Anticommutation bounds for the Kitaev–Γ model on a ring of 5 with a dangling site on each vertex

With Pauli matrices X, Y, Z on 10 sites, H is the sum of
3XᵢXⱼ − YᵢZⱼ − ZᵢYⱼ on i–j = 1–6, 2–3, 4–5
3YᵢYⱼ − XᵢZⱼ − ZᵢXⱼ on i–j = 1–5, 2–7, 3–8, 4–9
3ZᵢZⱼ − XᵢYⱼ − YᵢXⱼ on i–j = 1–2, 3–4, 5–10
Bound its lowest eigenvalue E₀.

Bounds, including those on the stars' eigenvalues, are rounded outwards (lower ones down, upper ones up). Percentages come from the printed bounds.

The 30 terms alone give E₀ ≥ −10×3 − 20×1 = −50. If strings P anticommute in pairs, (Σ cP)² = Σ c². Split H into such groups, and add up their minima:
  3X₁X₆ + 3Y₁Y₅ ≥ −√18
  −Z₁Y₆ − X₁Z₅ − Y₁X₂ ≥ −√3
  3X₂X₃ + 3Y₂Y₇ + 3Z₁Z₂ ≥ −√27
  −Y₂Z₃ + 3Y₃Y₈ − X₃Y₄ ≥ −√11
  −Z₂Y₃ − X₂Z₇ − X₁Y₂ ≥ −√3
  3X₄X₅ + 3Y₄Y₉ + 3Z₃Z₄ ≥ −√27
  −Y₄Z₅ − Z₄X₉ − Y₃X₄ ≥ −√3
  −Z₄Y₅ − Z₁X₅ + 3Z₅Z₁₀ ≥ −√11
  the 7 terms left, one by one, ≥ −7
So E₀ ≥ −√18 − 7×1 − 3×√3 − 2×√27 − 2×√11 ≥ −33.465.

Halving some terms between two groups does better:
  3X₁X₆ + 1.5Y₁Y₅ + 1.5Z₁Z₂ ≥ −√13.5
  −Y₁Z₆ − 0.5Z₁X₅ − 0.5X₁Y₂ ≥ −√1.5
  −Z₁Y₆ − 0.5X₁Z₅ − 0.5Y₁X₂ ≥ −√1.5
  1.5X₂X₃ + 3Y₂Y₇ + 1.5Z₁Z₂ ≥ −√13.5
  1.5X₂X₃ + 3Y₃Y₈ + 1.5Z₃Z₄ ≥ −√13.5
  −0.5Y₂Z₃ − Z₂X₇ − 0.5Y₁X₂ ≥ −√1.5
  −0.5Y₂Z₃ − X₃Z₈ − 0.5Y₃X₄ ≥ −√1.5
  −0.5Z₂Y₃ − X₂Z₇ − 0.5X₁Y₂ ≥ −√1.5
  −0.5Z₂Y₃ − Z₃X₈ − 0.5X₃Y₄ ≥ −√1.5
  1.5X₄X₅ + 1.5Y₁Y₅ + 3Z₅Z₁₀ ≥ −√13.5
  1.5X₄X₅ + 3Y₄Y₉ + 1.5Z₃Z₄ ≥ −√13.5
  −0.5Y₄Z₅ − 0.5Z₁X₅ − Y₅X₁₀ ≥ −√1.5
  −0.5Y₄Z₅ − Z₄X₉ − 0.5Y₃X₄ ≥ −√1.5
  −0.5Z₄Y₅ − 0.5X₁Z₅ − X₅Y₁₀ ≥ −√1.5
  −0.5Z₄Y₅ − X₄Z₉ − 0.5X₃Y₄ ≥ −√1.5
So E₀ ≥ −5×√13.5 − 10×√1.5 ≥ −30.619.

Or split H into stars, each with half of each of one site's bonds. Their lowest eigenvalues are at least −3.062 for {1…5} and −1.501 for {6…10}, so E₀ ≥ −22.815.

From above, take a stabilizer state with Y₄Z₅ = X₁Z₅ = X₃Z₈ = X₁Y₂ = +1 and X₁X₆ = Y₂Y₇ = Y₃Y₈ = Y₄Y₉ = Z₅Z₁₀ = −1. Then Z₃X₈ = Y₃Y₈·X₃Z₈ = −1 (frustrated). The other 20 terms average 0, as each anticommutes with one of these (Y₁Z₆ with X₁Z₅, Z₁Y₆ with X₁Z₅, X₂X₃ with Y₂Y₇, Y₂Z₃ with Y₃Y₈, Z₂Y₃ with Y₂Y₇, X₄X₅ with X₁Z₅, Z₄Y₅ with X₁Z₅, Y₁Y₅ with X₁X₆, …). So E₀ ≤ −5×3 − 4×1 + 1 = −18.

Diagonalization certifies −20.40923 ≤ E₀ ≤ −20.40922. Relative to that upper bound, the groups are 50% off, the stars 12% and the stabilizer state 12%. A moment bound minimizes ⟨H⟩ requiring only ⟨O†O⟩ ≥ 0, for O in the span of 1 and:
  the 30 single Paulis (225 moments after symmetry): E₀ ≥ −49.304, 142% off
  the 30 terms, knowing only which anticommute (Lovász): E₀ ≥ −30.619, 50% off
  the terms, with their true products (345 moments): E₀ ≥ −21.581, 5.7% off
  + all strings on a site or bond (1455 moments, 0.9 s): E₀ ≥ −20.769, 1.8% off
  + products of touching terms (4990 moments, 33 s): E₀ ≥ −20.441, 0.16% off

Uncertified means of each type of term:
term | Lovász | last relaxation | a ground state
XX | −0.544 | −0.514 | −0.511
YZ | 0.544 | 0.366 | 0.374
ZY | 0.544 | −0.029 | −0.037
YY | −0.714 | −0.683 | −0.686
XZ | 0.714 | 0.258 | 0.257
ZX | 0.714 | −0.015 | −0.020
ZZ | −0.544 | −0.514 | −0.511
XY | 0.544 | 0.381 | 0.387
YX | 0.544 | −0.044 | −0.050